# A lower bound for every wave function made of electron pairs in fixed orbitals: three C–H σ bonds and one C–N σ bond of nitrosomethane with its C–H6 bond stretched to 2.20 Å

Nitrosomethane (CH₃NO, SMILES CN=O), with its C–H6 bond stretched from 1.09 to 2.20 Å. Bond lengths in Å: C–N 1.44; C–H4, C–H5 1.09. We keep 8 electrons in 8 localized RHF/6-31G* orbitals, and freeze the other 16. Filled in the mean field: 1 = σ(C–N), 2 = σ(C–H4), 3 = σ(C–H5), 4 = σ(C–H6). Empty: 5 = σ*(C–H6), 6 = σ*(C–N), 7 = σ*(C–H4), 8 = σ*(C–H5). Only h_pp and the Coulomb and exchange integrals are kept, as no others matter below.

H = Σ h_pq E_pq + ½ Σ (pq|rs) (E_pq E_rs − δ_qr E_ps), where E_pq = a†_p↑ a_q↑ + a†_p↓ a_q↓. It is defined by these rounded integrals, in units of 5 millihartree, with h_pq = h_qp and (pq|rs) = (qp|rs) = (rs|pq). Any others are zero.
h11 = −789, h22 = −737, h33 = −737, h44 = −543, h55 = −551, h66 = −593, h77 = −551, h88 = −551
(11|11) = 157, (11|22) = 82, (11|33) = 82, (11|44) = 63, (11|55) = 73, (11|66) = 135, (11|77) = 80, (11|88) = 80, (22|22) = 140, (22|33) = 82, (22|44) = 64, (22|55) = 72, (22|66) = 87, (22|77) = 127, (22|88) = 82, (33|33) = 140, (33|44) = 64, (33|55) = 72, (33|66) = 87, (33|77) = 82, (33|88) = 127, (44|44) = 89, (44|55) = 89, (44|66) = 65, (44|77) = 63, (44|88) = 63, (55|55) = 96, (55|66) = 75, (55|77) = 71, (55|88) = 71, (66|66) = 129, (66|77) = 85, (66|88) = 85, (77|77) = 127, (77|88) = 82, (88|88) = 127
(12|12) = 3, (13|13) = 3, (14|14) = 2, (15|15) = 4, (16|16) = 33, (17|17) = 3, (18|18) = 3, (23|23) = 3, (24|24) = 3, (25|25) = 4, (26|26) = 5, (27|27) = 31, (28|28) = 4, (34|34) = 3, (35|35) = 4, (36|36) = 5, (37|37) = 4, (38|38) = 31, (45|45) = 33, (46|46) = 3, (47|47) = 3, (48|48) = 3, (56|56) = 5, (57|57) = 4, (58|58) = 4, (67|67) = 4, (68|68) = 4, (78|78) = 4

Proved bounds are rounded outwards, the gaps between them come from the printed numbers, and a number after “at most” is rounded up. Means, estimates and other approximate numbers below are rounded one at a time, so a list of them can miss its exact total in the last digit, and one that shows as zero may just be small.

Let E be the lowest energy of 8 electrons among states in which each of these orbitals is either empty or doubly occupied (seniority zero). They include perfect pairing, the antisymmetrized geminal power and pair coupled cluster in these orbitals, so a lower bound on E limits the expectation value of H in any of those wave functions.

## Pairs as hard-core bosons

Let b_p = a_p↓ a_p↑ and N_p = b_p†b_p, which is 0 or 1. The b of different orbitals commute, and b_p b_p† = 1 − N_p. On these states
H = Σ_p (2 h_pp + (pp|pp)) N_p + Σ_{p<q} (4 (pp|qq) − 2 K_pq) N_p N_q + Σ_{p<q} K_pq (b_p†b_q + b_q†b_p),
with K_pq = (pq|pq). Count departures from the mean-field state Φ by x_i = 1 − N_i for its filled orbitals and x_a = N_a for its empty ones. Then the first two sums are
D = −3372 + 529 x1 + 440 x2 + 440 x3 + 249 x4 + 128 x5 + 347 x6 + 351 x7 + 351 x8 + 322 x1x2 + 322 x1x3 + 248 x1x4 − 284 x1x5 − 474 x1x6 − 314 x1x7 − 314 x1x8 + 322 x2x3 + 250 x2x4 − 280 x2x5 − 338 x2x6 − 446 x2x7 − 320 x2x8 + 250 x3x4 − 280 x3x5 − 338 x3x6 − 320 x3x7 − 446 x3x8 − 290 x4x5 − 254 x4x6 − 246 x4x7 − 246 x4x8 + 290 x5x6 + 276 x5x7 + 276 x5x8 + 332 x6x7 + 332 x6x8 + 320 x7x8

## A trial state

Moving a pair from i to a raises D by some Δ. If that were the only excitation, it would have the amplitude −t, with t = K/(Δ/2 + √(Δ²/4 + K²)), and would lower the energy by K t. These are the main ones. Of the 16 excitations with a nonzero K, we keep only the ten with the largest t.

| i → a | K | Δ | t | K t |
| --- | --- | --- | --- | --- |
| 1 → 5 | 4 | 373 | 0.011 | 0.04 |
| 1 → 6 | 33 | 402 | 0.0815 | 2.69 |
| 2 → 5 | 4 | 288 | 0.014 | 0.06 |
| 2 → 6 | 5 | 449 | 0.011 | 0.06 |
| 2 → 7 | 31 | 345 | 0.089 | 2.76 |
| 3 → 5 | 4 | 288 | 0.014 | 0.06 |
| 3 → 6 | 5 | 449 | 0.011 | 0.06 |
| 3 → 8 | 31 | 345 | 0.089 | 2.76 |
| 4 → 5 | 33 | 87 | 0.3364 | 11.10 |
| 4 → 6 | 3 | 342 | 0.009 | 0.03 |

Tuning the amplitudes numerically for the lowest energy gives
ψ = exp(−0.01 b5†b1 − 0.08 b6†b1 − 0.01 b5†b2 − 0.01 b6†b2 − 0.09 b7†b2 − 0.01 b5†b3 − 0.01 b6†b3 − 0.09 b8†b3 − 0.34 b5†b4) Φ.
Summing exactly over its 37 configurations gives ⟨x⟩ ≈ (0.006, 0.008, 0.008, 0.104, 0.104, 0.007, 0.008, 0.008). D has the mean −3354.71 and the hops −36.74, both rounded up, so E ≤ −3391.45.

## A nearly linear bound on D

The squares will need a positive multiple of each x, so first get rid of most of D's products. They are large, but they are nearly those of the square of the total charge. With y_i = −x_i and y_a = x_a, the sum Σ y is zero, so we may subtract (Σ λ_p y_p)(Σ y). That takes λ_p + λ_q from the coefficient of each y_p y_q, and λ_p from that of x_p, as x² = x. If every y_p y_q had the same coefficient, taking each λ to be half of it would remove them all. In general we tune the λ numerically for the best final bound, together with the bounds on the products that remain. That tuning allows the square of any combination of the b, or of the b†, and not only the simpler squares in the next section. Tuning the λ, with general squares and nothing rounded, reaches a lower bound of about −3391.72 (computed, not proved). With
λ = (160, 162, 162, 88, 118, 174, 158, 158),
D = −3372 + 369 x1 + 278 x2 + 278 x3 + 161 x4 + 10 x5 + 173 x6 + 193 x7 + 193 x8 − 6 x1x5 − 140 x1x6 + 4 x1x7 + 4 x1x8 − 2 x2x3 − 2 x2x6 − 126 x2x7 − 2 x3x6 − 126 x3x8 − 84 x4x5 + 8 x4x6 − 2 x5x6 + 4 x7x8
Keep each positive product k_ia x_i x_a whose filled and empty orbitals are joined by a hop, and drop the other positive products. Bound each negative one by its own x, using x_p (1 − x_q) ≥ 0:
−6 x1x5 ≥ −6 x1, −140 x1x6 ≥ −118 x1 − 22 x6, −2 x2x3 ≥ −2 x2, −2 x2x6 ≥ −2 x6, −126 x2x7 ≥ −126 x7, −2 x3x6 ≥ −2 x6, −126 x3x8 ≥ −126 x8, −84 x4x5 ≥ −84 x4, −2 x5x6 ≥ −2 x6
That leaves
D ≥ −3372 + 245 x1 + 276 x2 + 278 x3 + 77 x4 + 10 x5 + 145 x6 + 67 x7 + 67 x8 + 4 x1x7 + 4 x1x8 + 8 x4x6

## Squares that vanish to first order

To first order in its amplitudes, a state like ψ is annihilated by B_i = b_i† + Σ_a t_ia b_a† and by B_a = b_a + Σ_i t_ia b_i. Subtract Σ z_p B_p†B_p from H. Subtract the square of b_i†b_a + t_ia too, with the weight k_ia, which uses up a kept product and costs k_ia t_ia². That removes the hop between i and a exactly if t_ia = K_ia/(z_i + z_a + k_ia). The squares of the B also contain z_p x_p + r_p (1 − x_p), where r_p = Σ_q z_q t_pq², which we round up, and the r are what lowers the bound. A hop c between two filled or two empty orbitals becomes a square when |c| (x_p + x_q) is added, so that is taken from the x too. The z should be as large as all this allows. Subtracting μ Σ y trades the filled orbitals' coefficients against the empty ones'. The numerically tuned value μ = −36 leaves room for
z = (203.4, 232.9, 234.8, 41.1, 41.7, 171.2, 94.9, 94.9)
B1 = b1† + (4/245.1) b5† + (33/374.6) b6† + (3/302.3) b7† + (3/302.3) b8†
B2 = b2† + (4/274.6) b5† + (5/404.1) b6† + (31/327.8) b7† + (4/327.8) b8†
B3 = b3† + (4/276.5) b5† + (5/406) b6† + (4/329.7) b7† + (31/329.7) b8†
B4 = b4† + (33/82.8) b5† + (3/220.3) b6† + (3/136) b7† + (3/136) b8†
B5 = b5 + (4/245.1) b1 + (4/274.6) b2 + (4/276.5) b3 + (33/82.8) b4
B6 = b6 + (33/374.6) b1 + (5/404.1) b2 + (5/406) b3 + (3/220.3) b4
B7 = b7 + (3/302.3) b1 + (31/327.8) b2 + (4/329.7) b3 + (3/136) b4
B8 = b8 + (3/302.3) b1 + (4/327.8) b2 + (31/329.7) b3 + (3/136) b4

The squares' cross terms also change the hops between two filled or two empty orbitals, to c = K_pq − Σ_s z_s t_ps t_qs. The table below adds up their unrounded sizes for each orbital, and rounds up. The c are about
2.70 for 1–2, 2.70 for 1–3, 1.48 for 1–4, 2.75 for 2–3, 2.51 for 2–4, 2.51 for 3–4, 4.40 for 5–6, 3.24 for 5–7, 3.24 for 5–8, 3.50 for 6–7, 3.50 for 6–8, 3.42 for 7–8

| orbital | coefficient of x, with μ | z | r | sizes of its leftover hops | what is left |
| --- | --- | --- | --- | --- | --- |
| 1 | 209 | 203.4 | 1.359 | 6.89 | 0.069 |
| 2 | 240 | 232.9 | 0.898 | 7.96 | 0.038 |
| 3 | 242 | 234.8 | 0.888 | 7.97 | 0.118 |
| 4 | 41 | 41.1 | 6.748 | 6.5 | 0.148 |
| 5 | 46 | 41.7 | 6.682 | 10.89 | 0.092 |
| 6 | 181 | 171.2 | 1.658 | 11.41 | 0.048 |
| 7 | 103 | 94.9 | 2.158 | 10.17 | 0.088 |
| 8 | 103 | 94.9 | 2.151 | 10.18 | 0.071 |

No leftover is negative. The terms k t² add up to at most 0.003. Hence E ≥ −3372 − 1.359 − 0.898 − 0.888 − 6.748 − 6.682 − 1.658 − 2.158 − 2.151 − 0.003 = −3394.545.

The lower bound is at most 3.10 below the upper bound. Evaluating each nonnegative part in ψ shows where that slack lies.

| part | slack |
| --- | --- |
| the squares for the filled orbitals | 0.33 |
| the squares for the empty orbitals | 0.32 |
| the squares for the leftover hops | 2.30 |
| the squares of the b_i†b_a + t | 0.01 |
| the products that were dropped or bounded | 0.10 |
| the leftover terms in x, and rounding | 0.03 |
| rounding of the total and of the rows above | 0.01 |

## Putting the other hops to work

A hop K between two filled or two empty orbitals was paid for by the plain square of b_p + b_q or its adjoint, which doesn't vanish on ψ. Use the square of B_p + B_q instead. It pays for part of the main hops as well, and should win back up to about K Σ_s (t_ps + t_qs)².

| hop | K | estimated gain |
| --- | --- | --- |
| 1–2 | 3 | 0.07 |
| 1–3 | 3 | 0.07 |
| 1–4 | 2 | 0.37 |
| 2–3 | 3 | 0.07 |
| 2–4 | 3 | 0.56 |
| 3–4 | 3 | 0.56 |
| 5–6 | 5 | 0.91 |
| 5–7 | 4 | 0.76 |
| 5–8 | 4 | 0.76 |
| 6–7 | 4 | 0.09 |
| 6–8 | 4 | 0.09 |
| 7–8 | 4 | 0.10 |

Do this for 1–2, 1–3, 1–4, 2–3, 2–4, 3–4, 5–6, 5–7, 5–8, 6–7, 6–8 and 7–8. So subtract Σ Z_pq B_p†B_q, where the matrix Z has z on its diagonal and these K off it, and is positive definite. The amplitudes must now solve Σ_j Z_ij t_ja + Σ_b t_ib Z_ba + k_ia t_ia = K_ia, and r_p = Σ t_pq Z_qs t_sp. With μ = −33, take
z = (212.2, 242.9, 244.9, 48.4, 47.4, 178.3, 100.6, 100.6)
B1 = b1† + 0.0107 b5† + 0.084 b6† + 0.0072 b7† + 0.0072 b8†
B2 = b2† + 0.0085 b5† + 0.0101 b6† + 0.0897 b7† + 0.0095 b8†
B3 = b3† + 0.0084 b5† + 0.0101 b6† + 0.0094 b7† + 0.0892 b8†
B4 = b4† + 0.3428 b5† + 0.0042 b6† + 0.0085 b7† + 0.0085 b8†
B5 = b5 + 0.0107 b1 + 0.0085 b2 + 0.0084 b3 + 0.3428 b4
B6 = b6 + 0.084 b1 + 0.0101 b2 + 0.0101 b3 + 0.0042 b4
B7 = b7 + 0.0072 b1 + 0.0897 b2 + 0.0094 b3 + 0.0085 b4
B8 = b8 + 0.0072 b1 + 0.0095 b2 + 0.0892 b3 + 0.0085 b4

The squares' cross terms also change the hops between two filled or two empty orbitals, to c = K_pq − Z_pq − Σ t_ps Z_su t_uq. The table below adds up their unrounded sizes for each orbital, and rounds up. The c are about
−0.27 for 1–2, −0.27 for 1–3, −0.42 for 1–4, −0.24 for 2–3, −0.39 for 2–4, −0.39 for 3–4, −0.39 for 5–6, −0.48 for 5–7, −0.47 for 5–8, −0.41 for 6–7, −0.41 for 6–8, −0.46 for 7–8

| orbital | coefficient of x, with μ | z | r | sizes of its leftover hops | what is left |
| --- | --- | --- | --- | --- | --- |
| 1 | 212 | 212.2 | 1.295 | 0.97 | 0.125 |
| 2 | 243 | 242.9 | 0.863 | 0.91 | 0.053 |
| 3 | 245 | 244.9 | 0.854 | 0.9 | 0.054 |
| 4 | 44 | 48.4 | 5.65 | 1.2 | 0.05 |
| 5 | 43 | 47.4 | 5.798 | 1.34 | 0.058 |
| 6 | 178 | 178.3 | 1.561 | 1.2 | 0.061 |
| 7 | 100 | 100.6 | 2.006 | 1.35 | 0.056 |
| 8 | 100 | 100.6 | 2 | 1.34 | 0.06 |

No leftover is negative. Rounding the amplitudes leaves hops between filled and empty orbitals whose sizes add up to at most 0.092. The terms k t² add up to at most 0.001. Hence E ≥ −3372 − 1.295 − 0.863 − 0.854 − 5.65 − 5.798 − 1.561 − 2.006 − 2 − 0.092 − 0.001 = −3392.12.

The lower bound is at most 0.67 below the upper bound. Evaluating each nonnegative part in ψ shows where that slack lies.

| part | slack |
| --- | --- |
| the squares for the filled orbitals | 0.08 |
| the squares for the empty orbitals | 0.06 |
| the squares for the leftover hops | 0.30 |
| the squares of the b_i†b_a + t | 0.01 |
| the products that were dropped or bounded | 0.10 |
| the leftover terms in x, and rounding | 0.11 |
| rounding of the total and of the rows above | 0.01 |

## Testing a natural-orbital functional

Piris's functional PNOF7 prescribes the means of x_p x_q and b_p†b_q directly, without a wave function. Pair the orbitals as 1–6, 2–7, 3–8 and 4–5, and let φ_p = √(⟨x_p⟩(1 − ⟨x_p⟩)). The two orbitals of a pair are excited together, with ⟨b_i†b_a⟩ = −φ_i. Orbitals of different pairs are excited independently, and yet have ⟨b_p†b_q⟩ = −φ_p φ_q. With ⟨x⟩ = 0.01, 0.012, 0.012 and 0.121 for the pairs, which is near its minimum, and 0 for any other orbital, its energy is about −3394.67. That is below the bound, so no paired state has these means, and some part of the proof must be negative for them.

| part | value for PNOF7 |
| --- | --- |
| the squares for the filled orbitals | −1.51 |
| the squares for the empty orbitals | −1.90 |
| the squares for the leftover hops | 0.60 |
| the squares of the b_i†b_a + t | 0.01 |
| the products that were dropped or bounded | 0.13 |
| the leftover terms in x, and rounding | 0.11 |
| rounding of the total and of the rows above | 0.01 |

## Result

So −3392.12 ≤ E ≤ −3391.45 is proved for this Hamiltonian. The window is 0.67 wide (about 3.4 millihartree), against the 19.45 by which the upper bound lies below the mean-field determinant. Diagonalizing in floating point gives E ≈ −3391.55, which isn't part of the proof.

# The same method for three C–H σ bonds and one C–N σ bond of nitrosomethane

Nitrosomethane (CH₃NO, SMILES CN=O). Bond lengths in Å: C–N 1.44; C–H4, C–H5, C–H6 1.09. We keep 8 electrons in 8 localized RHF/6-31G* orbitals, and freeze the other 16. Filled in the mean field: 1 = σ(C–N), 2 = σ(C–H4), 3 = σ(C–H5), 4 = σ(C–H6). Empty: 5 = σ*(C–H6), 6 = σ*(C–N), 7 = σ*(C–H4), 8 = σ*(C–H5). Only h_pp and the Coulomb and exchange integrals are kept, as no others matter below.

H = Σ h_pq E_pq + ½ Σ (pq|rs) (E_pq E_rs − δ_qr E_ps), where E_pq = a†_p↑ a_q↑ + a†_p↓ a_q↓. It is defined by these rounded integrals, in units of 5 millihartree, with h_pq = h_qp and (pq|rs) = (qp|rs) = (rs|pq). Any others are zero.
h11 = −818, h22 = −758, h33 = −758, h44 = −755, h55 = −581, h66 = −627, h77 = −585, h88 = −585
(11|11) = 158, (11|22) = 81, (11|33) = 81, (11|44) = 80, (11|55) = 81, (11|66) = 136, (11|77) = 81, (11|88) = 81, (22|22) = 138, (22|33) = 82, (22|44) = 81, (22|55) = 82, (22|66) = 86, (22|77) = 126, (22|88) = 83, (33|33) = 138, (33|44) = 81, (33|55) = 82, (33|66) = 86, (33|77) = 83, (33|88) = 126, (44|44) = 140, (44|55) = 127, (44|66) = 85, (44|77) = 83, (44|88) = 83, (55|55) = 127, (55|66) = 86, (55|77) = 83, (55|88) = 83, (66|66) = 129, (66|77) = 86, (66|88) = 86, (77|77) = 126, (77|88) = 84, (88|88) = 126
(12|12) = 3, (13|13) = 3, (14|14) = 3, (15|15) = 3, (16|16) = 34, (17|17) = 3, (18|18) = 3, (23|23) = 4, (24|24) = 3, (25|25) = 4, (26|26) = 4, (27|27) = 31, (28|28) = 4, (34|34) = 3, (35|35) = 4, (36|36) = 4, (37|37) = 4, (38|38) = 31, (45|45) = 31, (46|46) = 5, (47|47) = 4, (48|48) = 4, (56|56) = 5, (57|57) = 4, (58|58) = 4, (67|67) = 4, (68|68) = 4, (78|78) = 4

Let E be the lowest energy of 8 electrons among states in which each of these orbitals is either empty or doubly occupied (seniority zero).

## Pairs as hard-core bosons

On these states
H = Σ_p (2 h_pp + (pp|pp)) N_p + Σ_{p<q} (4 (pp|qq) − 2 K_pq) N_p N_q + Σ_{p<q} K_pq (b_p†b_q + b_q†b_p),
with K_pq = (pq|pq). Count departures from the mean-field state Φ by x_i = 1 − N_i for its filled orbitals and x_a = N_a for its empty ones. Then the first two sums are
D = −3698 + 528 x1 + 422 x2 + 422 x3 + 420 x4 + 369 x5 + 353 x6 + 364 x7 + 364 x8 + 318 x1x2 + 318 x1x3 + 314 x1x4 − 318 x1x5 − 476 x1x6 − 318 x1x7 − 318 x1x8 + 320 x2x3 + 318 x2x4 − 320 x2x5 − 336 x2x6 − 442 x2x7 − 324 x2x8 + 318 x3x4 − 320 x3x5 − 336 x3x6 − 324 x3x7 − 442 x3x8 − 446 x4x5 − 330 x4x6 − 324 x4x7 − 324 x4x8 + 334 x5x6 + 324 x5x7 + 324 x5x8 + 336 x6x7 + 336 x6x8 + 328 x7x8

## A trial state

Of the 16 excitations with a nonzero K, we keep only the ten with the largest t.

| i → a | K | Δ | t | K t |
| --- | --- | --- | --- | --- |
| 1 → 6 | 34 | 405 | 0.08337 | 2.83 |
| 2 → 6 | 4 | 439 | 0.009 | 0.04 |
| 2 → 7 | 31 | 344 | 0.0894 | 2.77 |
| 2 → 8 | 4 | 462 | 0.0087 | 0.03 |
| 3 → 6 | 4 | 439 | 0.009 | 0.04 |
| 3 → 8 | 31 | 344 | 0.0894 | 2.77 |
| 4 → 5 | 31 | 343 | 0.0897 | 2.78 |
| 4 → 6 | 5 | 443 | 0.011 | 0.06 |
| 4 → 7 | 4 | 460 | 0.0087 | 0.03 |
| 4 → 8 | 4 | 460 | 0.0087 | 0.03 |

Tuning the amplitudes numerically for the lowest energy gives
ψ = exp(−0.08 b6†b1 − 0.01 b6†b2 − 0.09 b7†b2 − 0.01 b8†b2 − 0.01 b6†b3 − 0.09 b8†b3 − 0.09 b5†b4 − 0.01 b6†b4 − 0.01 b7†b4 − 0.01 b8†b4) Φ.
Summing exactly over its 42 configurations gives ⟨x⟩ ≈ (0.006, 0.008, 0.008, 0.008, 0.008, 0.007, 0.008, 0.008). D has the mean −3686.877 and the hops −22.419, both rounded up, so E ≤ −3709.29.

## A nearly linear bound on D

With y_i = −x_i and y_a = x_a, the sum Σ y is zero, so we may subtract (Σ λ_p y_p)(Σ y). Tuning the λ, with general squares and nothing rounded, reaches a lower bound of about −3709.60 (computed, not proved). With
λ = (158, 160, 160, 158, 160, 174, 164, 164),
D = −3698 + 370 x1 + 262 x2 + 262 x3 + 262 x4 + 209 x5 + 179 x6 + 200 x7 + 200 x8 − 2 x1x4 − 144 x1x6 + 4 x1x7 + 4 x1x8 − 2 x2x6 − 118 x2x7 − 2 x3x6 − 118 x3x8 − 128 x4x5 + 2 x4x6 − 2 x4x7 − 2 x4x8 − 2 x6x7 − 2 x6x8
Keep each positive product k_ia x_i x_a whose filled and empty orbitals are joined by a hop, and drop the other positive products. Bound each negative one by its own x, using x_p (1 − x_q) ≥ 0:
−2 x1x4 ≥ −2 x1, −144 x1x6 ≥ −144 x1, −2 x2x6 ≥ −2 x6, −118 x2x7 ≥ −27 x2 − 91 x7, −2 x3x6 ≥ −2 x6, −118 x3x8 ≥ −27 x3 − 91 x8, −128 x4x5 ≥ −26 x4 − 102 x5, −2 x4x7 ≥ −2 x7, −2 x4x8 ≥ −2 x8, −2 x6x7 ≥ −2 x6, −2 x6x8 ≥ −2 x6
That leaves
D ≥ −3698 + 224 x1 + 235 x2 + 235 x3 + 236 x4 + 107 x5 + 171 x6 + 107 x7 + 107 x8 + 4 x1x7 + 4 x1x8 + 2 x4x6

## Squares that vanish to first order

Subtract Σ z_p B_p†B_p from H. Subtract the square of b_i†b_a + t_ia too, with the weight k_ia, which uses up a kept product and costs k_ia t_ia². That removes the hop between i and a exactly if t_ia = K_ia/(z_i + z_a + k_ia). The numerically tuned value μ = −61 leaves room for
z = (156.9, 166.6, 166.6, 168.7, 157.7, 221.3, 158.7, 158.7)
B1 = b1† + (3/314.6) b5† + (34/378.2) b6† + (3/319.6) b7† + (3/319.6) b8†
B2 = b2† + (4/324.3) b5† + (4/387.9) b6† + (31/325.3) b7† + (4/325.3) b8†
B3 = b3† + (4/324.3) b5† + (4/387.9) b6† + (4/325.3) b7† + (31/325.3) b8†
B4 = b4† + (31/326.4) b5† + (5/392) b6† + (4/327.4) b7† + (4/327.4) b8†
B5 = b5 + (3/314.6) b1 + (4/324.3) b2 + (4/324.3) b3 + (31/326.4) b4
B6 = b6 + (34/378.2) b1 + (4/387.9) b2 + (4/387.9) b3 + (5/392) b4
B7 = b7 + (3/319.6) b1 + (31/325.3) b2 + (4/325.3) b3 + (4/327.4) b4
B8 = b8 + (3/319.6) b1 + (4/325.3) b2 + (31/325.3) b3 + (4/327.4) b4

The squares' cross terms also change the hops between two filled or two empty orbitals, to c = K_pq − Σ_s z_s t_ps t_qs. The table below adds up their unrounded sizes for each orbital, and rounds up. The c are about
2.62 for 1–2, 2.62 for 1–3, 2.57 for 1–4, 3.58 for 2–3, 2.58 for 2–4, 2.58 for 3–4, 4.62 for 5–6, 3.57 for 5–7, 3.57 for 5–8, 3.66 for 6–7, 3.66 for 6–8, 3.57 for 7–8

| orbital | coefficient of x, with μ | z | r | sizes of its leftover hops | what is left |
| --- | --- | --- | --- | --- | --- |
| 1 | 163 | 156.9 | 1.831 | 7.8 | 0.131 |
| 2 | 174 | 166.6 | 1.513 | 8.78 | 0.133 |
| 3 | 174 | 166.6 | 1.513 | 8.78 | 0.133 |
| 4 | 175 | 168.7 | 1.506 | 7.73 | 0.076 |
| 5 | 168 | 157.7 | 1.587 | 11.76 | 0.127 |
| 6 | 232 | 221.3 | 1.331 | 11.94 | 0.091 |
| 7 | 168 | 158.7 | 1.578 | 10.8 | 0.078 |
| 8 | 168 | 158.7 | 1.578 | 10.8 | 0.078 |

No leftover is negative. The terms k t² add up to at most 0.002. Hence E ≥ −3698 − 1.831 − 1.513 − 1.513 − 1.506 − 1.587 − 1.331 − 1.578 − 1.578 − 0.002 = −3710.439.

The lower bound is at most 1.15 below the upper bound.

| part | slack |
| --- | --- |
| the squares for the filled orbitals | 0.15 |
| the squares for the empty orbitals | 0.16 |
| the squares for the leftover hops | 0.68 |
| the squares of the b_i†b_a + t | 0.00 |
| the products that were dropped or bounded | 0.14 |
| the leftover terms in x, and rounding | 0.01 |
| rounding of the total and of the rows above | 0.01 |

## Putting the other hops to work

A hop K between two filled or two empty orbitals was paid for by the plain square of b_p + b_q or its adjoint, which doesn't vanish on ψ. Use the square of B_p + B_q instead.

| hop | K | estimated gain |
| --- | --- | --- |
| 1–2 | 3 | 0.07 |
| 1–3 | 3 | 0.07 |
| 1–4 | 3 | 0.07 |
| 2–3 | 4 | 0.10 |
| 2–4 | 3 | 0.07 |
| 3–4 | 3 | 0.07 |
| 5–6 | 5 | 0.11 |
| 5–7 | 4 | 0.10 |
| 5–8 | 4 | 0.10 |
| 6–7 | 4 | 0.09 |
| 6–8 | 4 | 0.09 |
| 7–8 | 4 | 0.10 |

Do this for 1–2, 1–3, 1–4, 2–3, 2–4, 3–4, 5–6, 5–7, 5–8, 6–7, 6–8 and 7–8. So subtract Σ Z_pq B_p†B_q, where the matrix Z has z on its diagonal and these K off it, and is positive definite. The amplitudes must now solve Σ_j Z_ij t_ja + Σ_b t_ib Z_ba + k_ia t_ia = K_ia, and r_p = Σ t_pq Z_qs t_sp. With μ = −59, take
z = (165.6, 176.3, 176.3, 177.2, 166.4, 230.3, 166.4, 166.4)
B1 = b1† + 0.0066 b5† + 0.0855 b6† + 0.0068 b7† + 0.0068 b8†
B2 = b2† + 0.0094 b5† + 0.008 b6† + 0.0899 b7† + 0.0092 b8†
B3 = b3† + 0.0094 b5† + 0.008 b6† + 0.0092 b7† + 0.0899 b8†
B4 = b4† + 0.0896 b5† + 0.0102 b6† + 0.0094 b7† + 0.0094 b8†
B5 = b5 + 0.0066 b1 + 0.0094 b2 + 0.0094 b3 + 0.0896 b4
B6 = b6 + 0.0855 b1 + 0.008 b2 + 0.008 b3 + 0.0102 b4
B7 = b7 + 0.0068 b1 + 0.0899 b2 + 0.0092 b3 + 0.0094 b4
B8 = b8 + 0.0068 b1 + 0.0092 b2 + 0.0899 b3 + 0.0094 b4

The squares' cross terms also change the hops between two filled or two empty orbitals, to c = K_pq − Z_pq − Σ t_ps Z_su t_uq. The table below adds up their unrounded sizes for each orbital, and rounds up. The c are about
−0.32 for 1–2, −0.32 for 1–3, −0.37 for 1–4, −0.35 for 2–3, −0.36 for 2–4, −0.36 for 3–4, −0.32 for 5–6, −0.36 for 5–7, −0.36 for 5–8, −0.29 for 6–7, −0.29 for 6–8, −0.36 for 7–8

| orbital | coefficient of x, with μ | z | r | sizes of its leftover hops | what is left |
| --- | --- | --- | --- | --- | --- |
| 1 | 165 | 165.6 | 1.723 | 1.03 | 0.093 |
| 2 | 176 | 176.3 | 1.41 | 1.04 | 0.07 |
| 3 | 176 | 176.3 | 1.41 | 1.04 | 0.07 |
| 4 | 177 | 177.2 | 1.415 | 1.1 | 0.115 |
| 5 | 166 | 166.4 | 1.477 | 1.03 | 0.047 |
| 6 | 230 | 230.3 | 1.267 | 0.9 | 0.067 |
| 7 | 166 | 166.4 | 1.48 | 1.01 | 0.07 |
| 8 | 166 | 166.4 | 1.48 | 1.01 | 0.07 |

No leftover is negative. Rounding the amplitudes leaves hops between filled and empty orbitals whose sizes add up to at most 0.16. The terms k t² add up to at most 0.001. Hence E ≥ −3698 − 1.723 − 1.41 − 1.41 − 1.415 − 1.477 − 1.267 − 1.48 − 1.48 − 0.16 − 0.001 = −3709.823.

The lower bound is at most 0.54 below the upper bound.

| part | slack |
| --- | --- |
| the squares for the filled orbitals | 0.08 |
| the squares for the empty orbitals | 0.08 |
| the squares for the leftover hops | 0.06 |
| the squares of the b_i†b_a + t | 0.00 |
| the products that were dropped or bounded | 0.14 |
| the leftover terms in x, and rounding | 0.17 |
| rounding of the total and of the rows above | 0.01 |

## Testing a natural-orbital functional

Piris's functional PNOF7 prescribes the means of x_p x_q and b_p†b_q directly, without a wave function. Pair the orbitals as 1–6, 2–7, 3–8 and 4–5, and let φ_p = √(⟨x_p⟩(1 − ⟨x_p⟩)). With ⟨x⟩ = 0.009, 0.01, 0.01 and 0.01 for the pairs, which is near its minimum, and 0 for any other orbital, its energy is about −3710.71. That is below the bound, so no paired state has these means, and some part of the proof must be negative for them.

| part | value for PNOF7 |
| --- | --- |
| the squares for the filled orbitals | −0.60 |
| the squares for the empty orbitals | −0.75 |
| the squares for the leftover hops | 0.16 |
| the squares of the b_i†b_a + t | 0.00 |
| the products that were dropped or bounded | 0.13 |
| the leftover terms in x, and rounding | 0.17 |

## Result

So, rounding outwards, −3709.83 ≤ E ≤ −3709.29 is proved for this Hamiltonian. The window is 0.54 wide (about 2.7 millihartree), against the 11.29 by which the upper bound lies below the mean-field determinant. Diagonalizing in floating point gives E ≈ −3709.42, which isn't part of the proof.